Building Bazley's bound for ¹Σ⁺ and ³Σ⁺ in two electrons on charges 1 and 1/2 at R = 2.5 bohr

Two electrons move in the continuum around fixed point charges: X(1) and X(2) are a distance R apart, where R = 2.5. In atomic units Ĥ = h₁ + h₂ + 1/r₁₂, with h = −∇²/2 − 1/r_X(1) − (1/2)/r_X(2). Energies omit the Coulomb energy among the centres, (1/2)/2.5 = 0.2. The point group is C∞v, of whose rotations about the z axis only multiples of 45° are used to sort the states. In each of the sectors ¹Σ⁺ (totally symmetric) and ³Σ⁺, the levels are E₀ ≤ E₁ ≤ …, with each multiplet counted once. Which configurations carry the lower bound on E₀?

Bounds are rounded outwards (lower ones down, upper ones up). Gaps and percentages come from the printed numbers.

The states of h below −0.057 are counted by the eigenvalues above 1 of its Birman–Schwinger kernel. Expanding that in 1300 Sturmians, with a bound on the rest, shows that eigenvalue number 31 is at most 0.916, so there are only 30: 10×σ + 6×π + 3×δ + φ. Gaussian orbitals |i⟩ approximate those, and 4×σ + 2×π more, marked °, allow for correlation. Bounds on their residuals prove h ≥ Σ eᵢ|i⟩⟨i| − 0.057(1 − P), where P projects on all 38. These are the main ones used below, with their radius about the centre of charge, their mean inverse distance from each kind of centre (which shows where they sit) and their e:

orbital | √⟨r²⟩ | ⟨1/r_X(1)⟩ | ⟨1/r_X(2)⟩ | e
1σ | 1.78 | 0.98 | 0.46 | −0.7096
2σ | 3.17 | 0.43 | 0.59 | −0.3447
1π | 4.16 | 0.31 | 0.28 | −0.2485
3σ | 5.52 | 0.29 | 0.21 | −0.2174
4σ | 8.2 | 0.18 | 0.21 | −0.1388
5σ | 7.1 | 0.18 | 0.19 | −0.1310
6σ | 11 | 0.14 | 0.11 | −0.1048
7σ | 15 | 0.10 | 0.11 | −0.0756
8π° | 6.5 | 0.52 | 0.29 | 0.0109
13σ° | 6.9 | 0.62 | 0.35 | 0.0276
14σ° | 2.8 | 1.11 | 0.56 | 0.3417

Without repulsion a configuration has its bare energy, the sum of its e. A state with an electron outside P is only known to lie above −0.7096 − 0.057 = −0.7666, a ceiling on every bound from these orbitals. Bazley's projection restores part of the repulsion: by Cauchy–Schwarz, 1/r₁₂ is at least the operator that is (Q r₁₂ Q)⁻¹ on a set Q of configurations and 0 elsewhere, so that replacement lowers every level. A bound is set either by an eigenvalue of the matrix inside Q or by something left outside. Q starts from the lowest configuration. Each later step adds the lowest one outside if that holds the bound down, and otherwise the one that gains most at that step. The first few give a certificate: with their bare energies D on a diagonal and a rounded matrix M ≥ Q r₁₂ Q, completing squares in D + M⁻¹ − x leaves as many negative ones as there are eigenvalues below x. That is done with the exact M⁻¹ and shown rounded, without terms under 0.0005, and rounding M and x can leave it a little below the table's row for the same configurations. The conclusions use each table's last row, and not these short certificates.

¹Σ⁺ has 14·15/2 (σ⊗σ) + 8·9/2 (π⊗π) + 3·4/2 (δ⊗δ) + 1·2/2 (φ⊗φ) = 148 configurations. From above, 256 correlated Gaussians give −0.9244, which leaves 0.4948 to recover from bare (1σ)².

added to Q | its bare energy | bound set by | E₀ ≥ | recovered
(1σ)² | −0.7096 − 0.7096 = −1.4192 | 1σ 2σ | −1.0543 | 73.7%
1σ 2σ | −0.7096 − 0.3447 = −1.0543 | Q's matrix | −0.9629 | 92.2%
1σ 13σ° | −0.7096 + 0.0276 = −0.6820 | Q's matrix | −0.9594 | 92.9%
(2σ)² | −0.3447 − 0.3447 = −0.6894 | Q's matrix | −0.9566 | 93.5%
(1π)² | −0.2485 − 0.2485 = −0.4970 | Q's matrix | −0.9548 | 93.9%
1σ 3σ | −0.7096 − 0.2174 = −0.9270 | Q's matrix | −0.9532 | 94.2%
1π 8π° | −0.2485 + 0.0109 = −0.2376 | Q's matrix | −0.9517 | 94.5%
all 148 |  | Q's matrix | −0.9379 | 97.3%

For the first three, with x = −0.962:

rows of M | rows of M⁻¹, to four decimals | diagonal of D + M⁻¹ − x
2.18  −0.37  −0.38 | 0.4739  0.0533  0.0351 | 0.0167
−0.37  3.17  0.18 | 0.0533  0.3221  −0.0078 | 0.2298
−0.38  0.18  4.86 | 0.0351  −0.0078  0.2088 | 0.4888

The quadratic form is about 0.489(v₃ + 0.072v₁ − 0.016v₂)² + 0.230(v₂ + 0.235v₁)² + 0.0015v₁². Outside Q nothing is below 1σ 3σ at −0.9270, so E₀ ≥ −0.962, against the table's −0.9594.

³Σ⁺ has 14·13/2 (σ⊗σ) + 8·7/2 (π⊗π) + 3·2/2 (δ⊗δ) = 122 configurations. From above, 256 correlated Gaussians give −0.7852, which leaves 0.2691 to recover from bare 1σ 2σ.

added to Q | its bare energy | bound set by | E₀ ≥ | recovered
1σ 2σ | −0.7096 − 0.3447 = −1.0543 | 1σ 3σ | −0.9270 | 47.3%
1σ 3σ | −0.7096 − 0.2174 = −0.9270 | 1σ 4σ | −0.8484 | 76.5%
1σ 4σ | −0.7096 − 0.1388 = −0.8484 | 1σ 5σ | −0.8406 | 79.4%
1σ 5σ | −0.7096 − 0.1310 = −0.8406 | 1σ 6σ | −0.8144 | 89.1%
1σ 6σ | −0.7096 − 0.1048 = −0.8144 | Q's matrix | −0.7955 | 96.2%
2σ 3σ | −0.3447 − 0.2174 = −0.5621 | Q's matrix | −0.7939 | 96.8%
2σ 13σ° | −0.3447 + 0.0276 = −0.3171 | Q's matrix | −0.7928 | 97.2%
1σ 14σ° | −0.7096 + 0.3417 = −0.3679 | Q's matrix | −0.7922 | 97.4%
all 122 |  | Q's matrix | −0.7869 | 99.4%

For the first five, with x = −0.797:

rows of M | rows of M⁻¹, to four decimals | diagonal of D + M⁻¹ − x
3.80  −0.19  −0.78  0.22  −0.05 | 0.2694  0.0091  0.0258  −0.0073  0.0031 | 0.0121
−0.19  5.31  0.30  0.05  −1.43 | 0.0091  0.1960  −0.0057  −0.0018  0.0261 | 0.0660
−0.78  0.30  7.96  −0.37  −0.27 | 0.0258  −0.0057  0.1287  0.0062  0.0026 | 0.0773
0.22  0.05  −0.37  6.85  −0.05 | −0.0073  −0.0018  0.0062  0.1466  0.0006 | 0.1030
−0.05  −1.43  −0.27  −0.05  10.69 | 0.0031  0.0261  0.0026  0.0006  0.0971 | 0.0797

The quadratic form is about 0.103(v₄ − 0.071v₁ − 0.018v₂ + 0.060v₃ + 0.005v₅)² + 0.0797(v₅ + 0.039v₁ + 0.328v₂ + 0.033v₃)² + 0.0769(v₃ + 0.340v₁ − 0.084v₂)² + 0.0569(v₂ + 0.178v₁)² + 0.0007v₁². Outside Q nothing is below 1σ 7σ at −0.7852, so E₀ ≥ −0.797, against the table's −0.7955.

Taking out of the full Q every configuration with an orbital of one symmetry lowers the bounds by:

orbitals | ¹Σ⁺ | ³Σ⁺
σ | 0.4813 (to bare (1σ)²) | 0.2674 (to bare 1σ 2σ)
π | 0.0086 | 0.0017
δ | under 0.0001 | under 0.0001
φ | under 0.0001 | unused

The full bounds took 10 s. In the vector that attains each (uncertified), the slack comes from the projected repulsion and from replacing h by e. Those two parts reach from the unrounded bound up to that vector's own true energy, and so need not add up to the gap to the Gaussians' upper bound. That gap is also given relative to the ionization energy (the ion's ground energy, from a separate trial function, less this level's upper bound: −0.709 + 0.924 = 0.215 for ¹Σ⁺, −0.709 + 0.785 = 0.076 for ³Σ⁺).

sector | leading weights | true − projected repulsion | ⟨h₁ + h₂⟩ − bare | gap
¹Σ⁺ | (1σ)² 0.830, 1σ 3σ 0.075, 1σ 2σ 0.062 | 0.4110 − 0.3960 = 0.0150 | 0.0033 | 0.0135 (6.3%)
³Σ⁺ | 1σ 2σ 0.777, 1σ 4σ 0.154, 1σ 3σ 0.041 | 0.2218 − 0.2205 = 0.0013 | 0.0014 | 0.0017 (2.2%)